Delsarte–Yudin and Cohn–Woo three-point bounds for 7 axes on ℝP³ with the Riesz repulsion 1/r⁴

N = 7 undirected axes in ℝ⁴ act as classical particles. Two at an angle θ have the distance r = sin θ. (As unit quaternions they are orientations of a rigid body, and θ is half the rotation angle.) The energy E sums 1/r⁴ over all 21 pairs, and E₀ is its minimum.

Bounds are rounded outwards (lower ones down, upper ones up). The percentages that pairs and triples leave or close come from the printed bounds.

With t = cos²θ, a pair has f(t) = 1/(1 − t)². The zonal polynomials of ℝP³ are P₁ = (4t − 1)/3, P₂ = (16t² − 12t + 1)/5, P₃ = (64t³ − 80t² + 24t − 1)/7, P₄ = (256t⁴ − 448t³ + 240t² − 40t + 1)/9, … By the addition theorem, each structure factor S_k = 1 + (2/7) Σ_pairs P_k(t) is a sum of squares. For h = Σ c_k P_k,
E = 24.5 c₀ − 3.5 h(1) + Σ_pairs (f − h) + 3.5 Σ_(k≥1) c_k S_k,
so E₀ ≥ 24.5 c₀ − 3.5 h(1) if h ≤ f and c₁, c₂, … ≥ 0.

Where should h touch f? The uniform moments are ⟨t^j⟩ = 1/4, 1/8, … If S₁ to S_m vanished, a particle's 6 partners would have Σ t^j = 7⟨t^j⟩ − 1 = 3/4, −1/8, … up to j = m. Rule m, the Gauss or Radau quadrature for these sums, puts w partners at each root t of a polynomial. As f's derivatives are nonnegative, its Hermite interpolant there is an h ≤ f. Each has c_k ≥ 0, and proves E₀ ≥ 3.5 Σ w f. The last column is the rule's own 1 + Σ w P_(m+1)(t), which no real configuration can make negative. All entries are calculated from the unrounded t and w.
m | polynomial | t (w) | f(t) | lower bound | S_(m+1)
1 | 8t − 1 | 1/8 (6) | 1.306 | 27.428 | 0.70
At m = 2, the rule has a root outside (0, 1). Rule 1 has S₃ = 1.8, S₄ = 0.29, S₅ = 1.4, S₆ = 0.99, S₇ = 0.72, and nothing negative up to k = 12, so by duality those degrees add nothing.

The tangent at t = 0.1 is, to 4 decimals,
h = 1.2346 + 2.7435(t − 0.1)
= 0.9602 + 2.7435t
= 1.6461 + 2.0576 P₁.
Here f − h = (t − 0.1)² f⁽²⁾(ξ)/2 ≥ 0, h(1) = 3.7037 and E₀ ≥ 27.36.

Rule 1 needs equiangular axes with Σ_z (x·z)(z·y) = (7/4) x·y. Among the 5 triangles on a pair, positive minus negative products of cosines would number (−1/4)/√t = −0.7071, so 2.146 would be positive, which isn't an integer. About one particle, each of its partners would see others at azimuthal cosines 0.261 (×2.146), −0.547 (×2.854), so (from the unrounded values) their structure factors on S² would start 0, 0, 1.43, 0.29, 1.8, 1.89, −0.43, first negative at k = 7.

For three distinct particles x, y, z let u = x·y, v = x·z, p = y·z − uv and q = (1 − u²)(1 − v²). The zonal polynomials of the azimuths about x become Q₀ = 1, Q₁ = p, Q₂ = (3p² − q)/2, Q₃ = (5p³ − 3pq)/2, Q₄ = (35p⁴ − 30p²q + 3q²)/8, Q₅ = (63p⁵ − 70p³q + 15pq²)/8, … Averaged over triples, for i, j of the parity of k, M_k[i, j] = 5⟨u^i v^j Q_k⟩ + ⟨u^(i+j) (1 − u²)^k⟩ is positive semidefinite, by the same addition theorem, and the Gram determinant requires q ≥ p². A semidefinite program adds this up to total degree D, and interval arithmetic verifies its bound.
D | moments | nearest shells t (w) with w > 0.06, uncertified | lower bound | seconds
8 | 14 | 0.13 (6) | no gain | 0.1
12 | 33 | 0.13 (6) | no gain | 0.2
16 | 63 | 3×10⁻⁵ (0.3), 0.08 (1.1), 0.13 (1.7), 0.15 (2.9) | 27.578 | 1.8
20 | 107 | 0.01 (0.3), 0.09 (1.6), 0.15 (4.1) | 27.579 | 2.9

The best of 1000 numerical descents has, numerically, 2 kinds of site (4 + 3). Its pairs lie at t = 0 (×3), 0.101 (×6), 0.170 (×12), where f = 1.000, 1.238, 1.453 (at the unrounded t). Its verified energy gives 27.579 ≤ E₀ ≤ 27.867. Pairs alone leave 1.6% of the upper bound. Triples close 0% of that at D = 8, 0% at D = 12, 34.2% at D = 16 and 34.4% at D = 20, leaving 1.0%.

At D = 16 the gain over pairs (uncertified) falls to 48% without M₁ and 66% without M₂. It stays above 95% without any one of q ≥ p², M₀, M₃, M₄ and M₅. These tests don't cover the other constraints. At D = 20, S₁ to S₃ are 0.00026, 0.73, 1.7 in the relaxed optimum and 0.011, 0.76, 1.6 in the trial. On the trial, the certificate's slack comes from penalized triangles (46%), M₁ (22%), M₂ (19%), M₇ (13%) and smaller terms (under 1%). No pair's slack can exceed the gap, so interval bounds on it show that a ground state has every r ≥ 0.45.